Delsarte–Yudin bounds for 59 particles on the sphere S² with the flat-topped repulsion exp(−r⁴)

N = 59 classical particles lie on the unit sphere in ℝ³, and r is the chord between two. The energy E sums exp(−r⁴) over all 1711 pairs, and E₀ is its minimum. Particles may coincide.

Bounds are rounded outwards (lower ones down, upper ones up). Gaps and the slack on the trial come from the printed bounds, and shares of the slack are rounded so that they add up.

Write exp(−r⁴) as f(t), with t = x·y = 1 − r²/2. The zonal polynomials of S² are P₁ = t, P₂ = (3t² − 1)/2, P₃ = (5t³ − 3t)/2, P₄ = (35t⁴ − 30t² + 3)/8, P₅ = (63t⁵ − 70t³ + 15t)/8, … By the addition theorem, each structure factor S_k = 1 + (2/59) Σ_pairs P_k(t) is a sum of squares. For h = Σ c_k P_k,
E = 1740.5 c₀ − 29.5 h(1) + Σ_pairs (f − h) + 29.5 Σ_(k≥1) c_k S_k,
so E₀ ≥ 1740.5 c₀ − 29.5 h(1) if h ≤ f and c₁, c₂, … ≥ 0. Numerically f = 0.222 + 0.477 P₁ + 0.378 P₂ + 0.106 P₃ − 0.0748 P₄ − 0.0915 P₅ − 0.0347 P₆ + … The negative P₄ term rules out h = f.

Linear programs find h, and interval arithmetic proves h ≤ f. The dual optimum (uncertified) gives a particle w partners at each contact point t, and its first negative S_k shows the least degree worth trying next.
degree | t (w) with w ≥ 0.01 | f(t) | lower bound | next S_k ≤ −0.002 (k ≤ 30) | seconds
1 | −0.017 (58) | 0.016 | 27 | S₂ = −28 | 0.05
2 | −1 (14.5), 0.31 (43.5) | 1×10⁻⁷, 0.149 | 191.0 | S₃ = −30 | 0.06
3 | −0.793 (16.9), 0.15 (33.8), 1 (7.3) | 3×10⁻⁶, 0.056, 1 | 270.7 | S₆ = −4.0 | 0.04
6 | −1 (1.5), −0.752 (16.1), 0.162 (33.2), 1 (7.2) | 1×10⁻⁷, 5×10⁻⁶, 0.06, 1 | 271.5 | S₇ = −1.8 | 0.06
8 | −0.888 (7), −0.689 (10.7), 0.16 (33.1), 1 (7.2) | 6×10⁻⁷, 1×10⁻⁵, 0.059, 1 | 271.8 | S₂₀ = −1.4 | 0.05
20 | −0.897 (5.6), −0.812 (2.3), −0.683 (9.7), 0.16 (33.1), 1 (7.2) | 6×10⁻⁷, 2×10⁻⁶, 1×10⁻⁵, 0.059, 1 | 271.9 | – | 0.09

The best of 300 descents puts the particles on 8 sites, to within r = 0.02: 3 sites holding 8 and 5 sites holding 7. Between sites t runs from −0.819 to 0.34. Its S_k start 0.0052, 0.11, 0.040, 7.9, 21, 3.9. Its verified energy gives 271.9 ≤ E₀ ≤ 282.3. Random positions average 379.1, so the correlation energy (the amount that the upper bound saves) is 96.8. Relative to the correlation energy, the gap is 264% at degree 1, 94% at 2, 12% at 3, 11% at 6, 11% at 8 and 11% at 20.

A short certificate is exactly
h = 0.1719 + 0.389 P₁ + 0.322 P₂ + 0.117 P₃,
with h ≤ f proved on 11 subintervals. It has h(1) = 0.9999 against f(1) = 1, so E₀ ≥ 269.6. Its slack on the trial is 12.7. From unrounded values, the S_k supply 9.8% of that, including S₂ (8.2%). The table shares out the rest, assigning the trial's pairs to the nearest local minimum of f − h.
t | P₁, P₂, P₃ | f | h | pairs | share of slack
−0.795 | −0.795, 0.448, −0.064 | 3×10⁻⁶ | −0.0005 | 589 | 20.4%
0.15 | 0.15, −0.466, −0.217 | 0.0556 | 0.0548 | 933 | 69.7%
1 | 1, 1, 1 | 1.0000 | 0.9999 | 189 | 0.1%

The same h gives E₀ ≥ 0.08595N² − 0.49995N for every N.
N | lower | trial's sites × occupancy | upper
57 | 250.7 | 1×10 + 1×9 + 3×8 + 2×7 | 262.7
58 | 260.1 | 3×8 + 4×7 + 1×6 | 272.5
59 | 269.6 | 3×8 + 5×7 | 282.3
60 | 279.4 | 4×8 + 4×7 | 292.4
61 | 289.3 | 5×8 + 3×7 | 302.8

Must particles come close? If all pairs have r ≥ r₀, h ≤ f is only needed there, and degree 30 gives E ≥ 272.6 for r₀ = 0.05, E ≥ 276.4 for r₀ = 0.1 and E ≥ 303.2 for r₀ = 0.2. The last exceeds the upper bound, so every ground state has a pair with r < 0.2.